A quantum dot of eleven unit cubes in three layers

Layer 1:
· · · ·
· · · ·
A · · ·

Layer 2:
B · C D
E F G ·
H I J ·

Layer 3:
· · · ·
· · · ·
· · K ·

Layers are stacked along z, with x to the right and y up the page. Bound the lowest eigenvalue λ of the continuum −∇² in the union of A to K, with ψ = 0 on its surface. Where is the coarse lower bound's slack?

Bounds are rounded outwards (lower ones down, upper ones up). Gaps come from the printed bounds.

Enlarging the dot lowers λ, so the enclosing 4×3×3 box gives λ ≥ π²(1/16 + 1/9 + 1/9) ≥ 2.810. The ball of the same volume 11, with a radius just under 1.3797, lies lower too (Faber–Krahn), so λ ≥ π²/1.3797² ≥ 5.184. Along a wall-to-wall chord of length ℓ, the kinetic energy is at least π²/ℓ² per unit probability. Summed over the axis-parallel chords through a point, 1/ℓ² is 1/9 + 1/9 + 1/4 = 17/36 in H and J; 1/9 + 1/9 + 1 = 11/9 in E and G; 1/9 + 1/4 + 1 = 49/36 in C, F and I; 1/9 + 1 + 1 = 19/9 in B; 1/4 + 1 + 1 = 9/4 in A, D and K. So λ ≥ 17π²/36 ≥ 4.660.

A plane section, which costs at least its own lowest level (certified separately), can replace two of the chords. Each cube then pays for its section and for the chord normal to it.

normal | sections and their lower bounds | a cheapest cube | λ ≥
x | ABEH, CGJK 9.35; FI 12.33; D 19.73 | E: 9.35 + π²/9 | 10.44
y | AHIJK 8.98; EFG 10.96; CD 12.33; B 19.73 | H: 8.98 + π²/9 | 10.07
z | BCDEFGHIJ 3.39; A, K 19.73 | H: 3.39 + π²/4 | 5.85

The inscribed 3×2×1 box EFGHIJ gives λ ≤ 49π²/36 ≤ 13.44. A better trial state mixes the normalized ground states of four boxes, each extended by zero: u₁ on EFGHIJ (3×2×1, level 13.44), u₂ on BEH (1×3×1, level 20.84), u₃ on AH (1×1×2, level 22.21) and u₄ on JK (1×1×2, level 22.21). Where they overlap, (∫uᵢuⱼ, ∫∇uᵢ·∇uⱼ) is (0.290, 3.51) for u₁u₂; (0.129, 0.779) for u₁u₃ and u₁u₄; (0.214, 2.89) for u₂u₃. These are rounded to the safe side, and ψ = 20u₁ + u₂ + 2u₃ + 2u₄ has ∫ψ² ≥ 442.096 and ∫|∇ψ|² ≤ 5851.12, so λ ≤ 13.24.

Hersch's method gives each shared face its own number p, and adds p∫ψ² over that face to the energy on one side and −p∫ψ² on the other, which changes nothing in total. Each cube then separates into intervals with these Robin coefficients at their ends (∞ at walls), and λ is at least the lowest cube's level. The table gives each interval's two coefficients and its ground state, with rounded constants and coordinates measured within the cube, and adds up the exact levels, each rounded down.

cube | x ends: ground state | y | z | level ≥
A | (∞, ∞): sin(πx) | (∞, ∞): sin(πy) | (∞, −2.7): sinh(2.67z) | 9.86 + 9.86 − 7.16 = 12.56
B | (∞, ∞): sin(πx) | (−2.7, ∞): sinh(2.67(1−y)) | (∞, ∞): sin(πz) | 9.86 − 7.16 + 9.86 = 12.56
C | (∞, 2.7): sin(2.41x) | (−1.9, ∞): sinh(1.80(1−y)) | (∞, ∞): sin(πz) | 5.81 − 3.24 + 9.86 = 12.43
D | (−2.7, ∞): sinh(2.67(1−x)) | (∞, ∞): sin(πy) | (∞, ∞): sin(πz) | −7.16 + 9.86 + 9.86 = 12.56
E | (∞, −0.2): sin(1.43x) | (−0.6, 2.7): sin(0.529(1−y) + 0.19) | (∞, ∞): sin(πz) | 2.05 + 0.28 + 9.86 = 12.19
F | (0.2, 0.1): cos(0.539x − 0.36) | (−0.2, ∞): sin(1.43(1−y)) | (∞, ∞): sin(πz) | 0.29 + 2.05 + 9.86 = 12.20
G | (−0.1, ∞): sin(1.50(1−x)) | (−0.6, 1.9): sin(0.334(1−y) + 0.17) | (∞, ∞): sin(πz) | 2.26 + 0.11 + 9.86 = 12.23
H | (∞, 0.2): sin(1.69x) | (∞, 0.6): sin(1.88y) | (2.7, ∞): sin(2.41(1−z)) | 2.85 + 3.53 + 5.81 = 12.19
I | (−0.2, −0.2): cosh(0.643x − 0.32) | (∞, 0.2): sin(1.69y) | (∞, ∞): sin(πz) | −0.42 + 2.85 + 9.86 = 12.29
J | (0.2, ∞): sin(1.69(1−x)) | (∞, 0.6): sin(1.88y) | (∞, 2.7): sin(2.41z) | 2.85 + 3.53 + 5.81 = 12.19
K | (∞, ∞): sin(πx) | (∞, ∞): sin(πy) | (−2.7, ∞): sinh(2.67(1−z)) | 9.86 + 9.86 − 7.16 = 12.56

Hence λ ≥ 12.19, set by E, H and J, which beats the planes' 10.44. Subdividing tightens this. Each row below uses the optimal p on its grid for the lower bound, and Rayleigh–Ritz with piecewise triquadratic functions for the upper one. Graded parts grow as 1:3:5 from both ends.

parts per side | numbers p | functions | lower | upper | gap/upper | time
1 | 12 | 25 | 12.25 | 13.09 | 6.4% | 10 ms
2 equal | 180 | 411 | 12.43 | 12.92 | 3.8% | 30 ms
4 equal | 1776 | 4375 | 12.61 | 12.83 | 1.7% | 0.3 s
4 graded | 1776 | 4375 | 12.67 | 12.82 | 1.2% | 0.3 s
6 graded | 6372 | 16115 | 12.729 | 12.798 | 0.54% | 1.9 s

With undivided cubes, the best p makes all 11 levels equal, and their Lagrange multipliers act as probabilities. On the best trial state the 11 inequalities have a total slack of 12.798 − 12.25 ≈ 0.55. The shares, uncertified, are:

cube | multiplier | trial probability | slack
I | 24.7% | 26.4% | 4.6%
F | 22.2% | 24.8% | 1.8%
J | 14.1% | 13.1% | 34.5%
H | 13.8% | 13.0% | 34.3%
G | 10.7% | 10.5% | 7.5%
E | 9.9% | 10.3% | 5.9%
A, K (each) | 1.8% | 0.7% | 4.4%
C | 0.6% | 0.3% | 1.8%
B | 0.3% | 0.2% | 0.7%
D | 0.1% | <0.1% | 0.1%